Rydberg blockade on a 30-site patch of the square lattice, at detuning Δ = 6

30 atoms sit on a square grid of spacing 1 (dots are empty):
  1  2  3  .  .
  4  5  6  7  8
  9 10 11 12 13
 14 15 16 17  .
 18 19 20 21 22
 23 24 25 26 27
 28 29 30  .  .
A radius of 2.1 blockades 122 pairs. No such pair may be doubly excited. In units of half the Rabi frequency, H = −Σ σˣᵢ − Δk on the allowed configurations, where k counts excited atoms and Δ = 6. Bound the lowest energy E₀.

Bounds, including those on Hψ/ψ, ⟨k⟩ and the cliques' levels, are rounded outwards (lower ones down, upper ones up). Widths come from the printed bounds.

Keeping the blockade only inside the cliques {1,3}, {2,4,5,6,10}, {7,8,12,13}, {9,14,18}, {11,15,16,17,20}, {19,23,24,25,29}, {21,22,26,27}, {28,30} enlarges the space, which can only lower the energy. Each clique is then a superatom whose drive grows as √size, with lowest level −(6 + √(36 + 4×5))/2 > −6.742, −(6 + √(36 + 4×4))/2 > −6.606, −(6 + √(36 + 4×3))/2 > −6.465 and −(6 + √(36 + 4×2))/2 > −6.317, so E₀ ≥ −3×6.742 − 2×6.606 − 6.465 − 2×6.317 = −52.537.

Off-diagonal elements are ≤ 0, so E₀ ≥ min Hψ/ψ for any ψ > 0 (Barta). The N(k) configurations with k excitations leave at most F(k) atoms free to be excited. Take ψ = 1.55ᵏ. Then Hψ/ψ (last column) is lowest for an excited set that leaves the most free:
k | N | such a set | its free atoms | F | −k/1.55 − 6k − 1.55F ≥
0 | 1 | {} | {1…30} | 30 | −46.5
1 | 30 | {8} | {1…5,9,10,11,14…30} | 25 | −45.4
2 | 313 | {3,8} | {4,9,10,14…30} | 20 | −44.3
3 | 1428 | {3,4,8} | {15…30} | 16 | −44.74
4 | 2954 | {3,4,8,27} | {15…20,23,24,28,29,30} | 11 | −43.64
5 | 2598 | {3,4,8,17,27} | {18,19,23,24,28,29,30} | 7 | −44.08
6 | 790 | {2,9,16,23,27,30} | {7,8,13} | 3 | −44.53
7 | 51 | {1,6,13,14,20,27,28} | {} | 0 | −46.52
So this ψ gives E₀ ≥ −46.52. From above, ψ = 12ᵏ weights the rows by N×144ᵏ, mostly k = 6 (9.7%) and k = 7 (90.1%). The unrounded weights give ⟨k⟩ ≥ 6.8986, so E₀ ≤ −(6 + 2/12)⟨k⟩ ≤ −42.54.

Now let ψ be any function of k. Barta gives E₀ ≥ −45.45 if every ratio r(k) = ψ(k+1)/ψ(k) has F(k)r(k) ≤ 45.45 − 6k − k/r(k−1). Rounding each down:
  r(0) = 45.45/30 → 1.515
  r(1) = (45.45 − 6 − 1/1.515)/25 → 1.551
  r(2) = (45.45 − 12 − 2/1.551)/20 → 1.608
  r(3) = (45.45 − 18 − 3/1.608)/16 → 1.599
  r(4) = (45.45 − 24 − 4/1.599)/11 → 1.722
  r(5) = (45.45 − 30 − 5/1.722)/7 → 1.792
  r(6) = (45.45 − 36 − 6/1.792)/3 → 2.033
and finally 45.45 − 42 − 7/2.033 ≈ 0.0068 ≥ 0. This is a tridiagonal eigenproblem with squared off-diagonals (k+1)F(k) = 30, 50, 60, 64, 55, 42, 21. Rayleigh's upper bound replaces F(k) by its mean (k+1)N(k+1)/N(k), giving 30, 2²×313/30 ≈ 41.7, 3²×1428/313 ≈ 41.1, 4²×2954/1428 ≈ 33.1, 5²×2598/2954 ≈ 22.0, 6²×790/2598 ≈ 10.9, 7²×51/790 ≈ 3.16.

Barta's and Rayleigh's bounds, each optimized separately, with parameters counted after symmetry and widths relative to the 1.7943 that driving provably gains below −42:
  ψ(k), from the two tridiagonal eigenvalues (7 parameters): [−45.4449, −42.5653], 160%
  a factor per excited atom (17 parameters, 0.1 s): [−46.1399, −43.6790], 137%
  × a function of k (23 parameters, 0.1 s): [−45.0355, −43.6797], 76%
  × a factor per free atom (40 parameters, 0.6 s): [−43.9697, −43.7777], 11%
  × pair factors at distance 2 in the blockade graph (123 parameters, 10 s): [−43.8770, −43.7832], 5.2%
  eigenvector (all 8165 configurations): [−43.7944, −43.7943]

Eigenvectors also give E₀ ≥ −42.1168 at Δ = 5.75 and −45.4773 at 6.25. By concavity in Δ, the ground state's ⟨k⟩ lies between 4(43.7943 − 42.1168) = 6.71 and 4(45.4773 − 43.7943) = 6.732. So a measurement finds one of the 51 maximum independent sets with probability ≥ ⟨k⟩ − 6 ≥ 0.71 (numerically 0.75).